Weighted clusters for the spin-1/2 Heisenberg model in a field on the NiAs net, h = 4

Spins 1/2 sit on the infinite NiAs net (octahedral and trigonal-prismatic sites). Its 3D cell has four sites (A1, A2, B1, B2), and B1(1,0,0) is B1 shifted by (1,0,0) cells. Each cell's twelve bonds are equivalent, with J = 1: A1–B1, A1–B1(1,0,0), A1–B1(0,−1,0), A1–B2, A1–B2(−1,0,0), A1–B2(0,1,0), A2–B1, A2–B1(1,0,0), A2–B1(0,−1,0), A2–B2(0,0,−1), A2–B2(−1,0,−1), A2–B2(0,1,−1).
H = Σ J Sᵢ·Sⱼ − h Σ Sᶻᵢ counts each bond once, with h = 4 and ħ = 1. Bound the ground-state energy per site, e.

Bounds are rounded outwards (lower ones down, upper ones up), and a tiny safety margin can shift even round values. Unless stated otherwise, gaps and percentages come from the printed numbers.

Let c be the mean of ⟨S·S⟩ over the bonds and m(A), m(B) those of ⟨Sᶻ⟩ over each letter's sites. Then e = 3c − 2m(A) − 2m(B). Let each bond take the field (2/3)|J| from an A site and (2/3)|J| from a B site. One bond splits by its total Sᶻ, with levels −0.75, 0.25, −5/12, 11/12. Term by term, e ≥ −3 × 0.75 = −2.2500.

Any state bounds e from above. These repeat a unit along the given cell vectors, perhaps with commuting or disjoint gates on top, so that interval arithmetic can evaluate them on the infinite lattice.
optimized unit | repeated by | e ≤
four unentangled spins | (1,0,0) (0,1,0) (0,0,1) | −1.4166
four spins with 12 commuting gates exp(−iθSᶻSᶻ), one a bond, in local axes | (1,0,0) (0,1,0) (0,0,1) | −1.4582
one 16-site cluster | (2,2,0) (1,0,1) (1,0,−1) | −1.4425
one 16-site cluster joined by four 4-site gates | (2,2,0) (1,0,1) (1,0,−1) | −1.4557

For Anderson's cluster bound, spread one cell's total couplings, 12 for c, −8 for m(A) and −8 for m(B), over the matching terms in a cluster, to make an operator W. Averaged over its symmetry copies, ⟨W⟩ = 4e in the ground state, so e ≥ λ/4 for its lowest eigenvalue λ. The weights can be tuned, and other terms added with weights that cancel over equivalent places, since neither changes that average. These are six of 50 clusters tried with tuned weights, each the best trade-off of bound and simplicity in its size range, except V, picked as a weaker contrast:
I, a square with one of its 15 neighbours: A1, B1, A2, B1(1,0,0), B1(0,−1,0)
II, A1 with five of its six neighbours and one further site: A1, B1, B1(1,0,0), B1(0,−1,0), B2(−1,0,0), B2(0,1,0), A2
III, A1 with its six neighbours and two further sites: A1, B1, B2, B1(1,0,0), B1(0,−1,0), B2(−1,0,0), B2(0,1,0), A2, A2(0,0,1)
IV, A1 with its six neighbours and four further sites: A1, B1, B2, B1(1,0,0), B1(0,−1,0), A2, B2(−1,0,0), B2(0,1,0), A2(0,0,1), A1(1,1,0), A1(−1,−1,0)
V, a hexagon with six of its 19 neighbours: A1, B1, A1(−1,0,0), B1(−1,−1,0), A1(−1,−1,0), B1(0,−1,0), A2, A2(−1,0,0), A2(−1,−1,0), B1(1,0,0), B1(−1,0,0), B1(−1,−2,0)
VI, a bond with its ten neighbours and two further sites: A1, B1, A2, B2, B2(−1,0,0), B2(0,1,0), A1(−1,0,0), A1(0,1,0), A2(0,0,1), B1(1,0,0), B1(0,−1,0), B2(−1,1,0), A2(−1,0,0), A2(0,1,0)

The table has certified lower bounds on e, with the number of free weights in brackets. The gap is from a row's best bound to the best trial state's energy, relative to that energy's magnitude, 1.4582.
cluster | sites | bonds | equal weights | tuned weights | added pair terms | added three-site terms | gap | seconds
I | 5 | 6 | −1.6555 | none free | none free | none free | 14% | <0.1
II | 7 | 8 | −1.6631 | −1.5825 (7) | −1.5810 (21) | −1.5810 (63) | 8.4% | 0.6
III | 9 | 12 | −1.6200 | −1.5621 (2) | −1.5621 (4) | −1.5621 (8) | 7.1% | 0.8
IV | 11 | 16 | −1.6458 | −1.5382 (7) | −1.5339 (23) | −1.5324 (88) | 5.1% | 4
V | 12 | 18 | −1.6222 | −1.5587 (2) | −1.5562 (6) | −1.5561 (14) | 6.7% | 3
VI | 14 | 20 | −1.7395 | −1.5220 (19) | −1.5036 (97)* | not run | 3.1% | 62
A * marks a search that stopped early. On VI, tuned weights close 77% of the gap from −1.7395 and added pair terms 6.5%. The 11 sites of IV beat the 12 of V by 0.0237.

Number the sites of IV from 1 to 11. Each row's terms share its weight evenly.
for | terms | equal weight | mean in a ground state of that W | tuned weight
c | 1–2, 1–3 | 1.5 | −0.208 | 2.3
c | 1–4, 1–5, 1–7, 1–8 | 3 | −0.298 | 5.94
c | 2–6, 3–9 | 1.5 | −0.002 | 0.5
c | 4–6, 5–6, 7–9, 8–9 | 3 | −0.129 | 1.67
c | 4–10, 5–11, 7–11, 8–10 | 3 | 0.021 | 1.59
m(A) | 1 | −1.6 | −0.031 | −5.66
m(A) | 6, 9 | −3.2 | 0.296 | −1.36
m(A) | 10, 11 | −3.2 | 0.439 | −0.98
m(B) | 2, 3 | −8/3 | 0.422 | −1.73
m(B) | 4, 5, 7, 8 | −16/3 | 0.304 | −6.27
Equal weights let c be −0.298 on 1–4 but 0.021 on the equivalent 4–10. Tuning gives these two terms the weights 1.5 and 0.40, and both means become −0.152 in a mixture of the tuned W's lowest states. For total Sᶻ = 1/2, 3/2, 5/2, 7/2, 9/2, W's lowest levels are −5.6054, −5.9774, −6.1531, −6.1524, −5.9484, and no other sector goes below the least of them. With these rounded weights, interval Cholesky factorization proves W ≥ −6.1532, so e ≥ −1.5383. The table's −1.5382 comes from a separate certificate, with the weights tuned to seven decimals.

That optimum still tells apart operators that the lattice makes equivalent. Added terms equalize the sets (a) and (b) in turn, each the best of up to four tried, using five of the 16 further free weights.
set | added terms | mean just before its turn | weight
(a) | SˣSˣ + SʸSʸ on 2–3 | 0.172 | 0.24
(a) | SˣSˣ + SʸSʸ on 4–7, 5–8 | 0.157 | −0.24
(b) | Sᶻ₁Sᶻ₂, Sᶻ₁Sᶻ₃ | 0.041 | 0.15
(b) | Sᶻ₁Sᶻ₄, Sᶻ₁Sᶻ₅, Sᶻ₁Sᶻ₇, Sᶻ₁Sᶻ₈ | 0.041 | −3.08
(b) | Sᶻ₂Sᶻ₆, Sᶻ₃Sᶻ₉ | 0.044 | 2.02
(b) | Sᶻ₄Sᶻ₆, Sᶻ₅Sᶻ₆, Sᶻ₇Sᶻ₉, Sᶻ₈Sᶻ₉ | 0.043 | 0.42
(b) | Sᶻ₄Sᶻ₁₀, Sᶻ₈Sᶻ₁₀, Sᶻ₅Sᶻ₁₁, Sᶻ₇Sᶻ₁₁ | 0.042 | 0.49
The ten earlier weights are now 2.14, 7.14, −0.55, 1.68, 1.59, −5.3, −1.56, −1.14, −1.46, −6.54. With this rounding, W ≥ −6.1454, so e ≥ −1.5364, a gain of 0.0019. With unrounded weights, the two steps bring 31% and 69% of the gain. The table's −1.5339 comes from a separate certificate, with all 23 free weights tuned to seven decimals.

The best lower bound is the table's entry for VI with added pair terms, whose certificate isn't printed. So −1.5036 ≤ e ≤ −1.4582, which is 0.0416 to 0.0870 below the unentangled state's −1.4166. Diagonalizing 16 sites with periods (2,0,0) (1,2,0) (0,0,1) gives an uncertified −1.4957.
uncertified mean | optimum of cluster VI | best trial state | difference × coefficient in e
c | −0.1225 | −0.0852 | 0.1119
m(A) | 0.2838 | 0.3007 | −0.0338
m(B) | 0.2842 | 0.3007 | −0.0330
The last column adds up to 0.0451, which differs from cluster VI's gap of 0.0454 as its optimum's means are only approximate.

Retuning cluster IV, without added terms, at other values of h gives these bounds, beside its uncertified means:
h | e ≥ | c | m(A) | m(B)
1 | −1.0516 | −0.33 | −0.15 | 0.30
2 | −1.1518 | −0.30 | −0.02 | 0.27
3 | −1.3084 | −0.23 | 0.14 | 0.26
5 | −1.8502 | −0.04 | 0.34 | 0.35
6 | −2.2501 | 0.14 | 0.44 | 0.44
8 | −3.2501 | 0.25 | 0.50 | 0.50
Used as a trial state at another h, the original ground state has energy e + (−0.5 m(A) − 0.5 m(B))(h − 4), which can't be below that row's bound. Since e ≤ −1.4582, h = 5 gives 0.5 m(A) + 0.5 m(B) ≤ (−1.8502 + 1.4582)/(−1) ≤ 0.392 and h = 2 gives 0.5 m(A) + 0.5 m(B) ≥ (−1.1518 + 1.4582)/2 ≥ 0.153.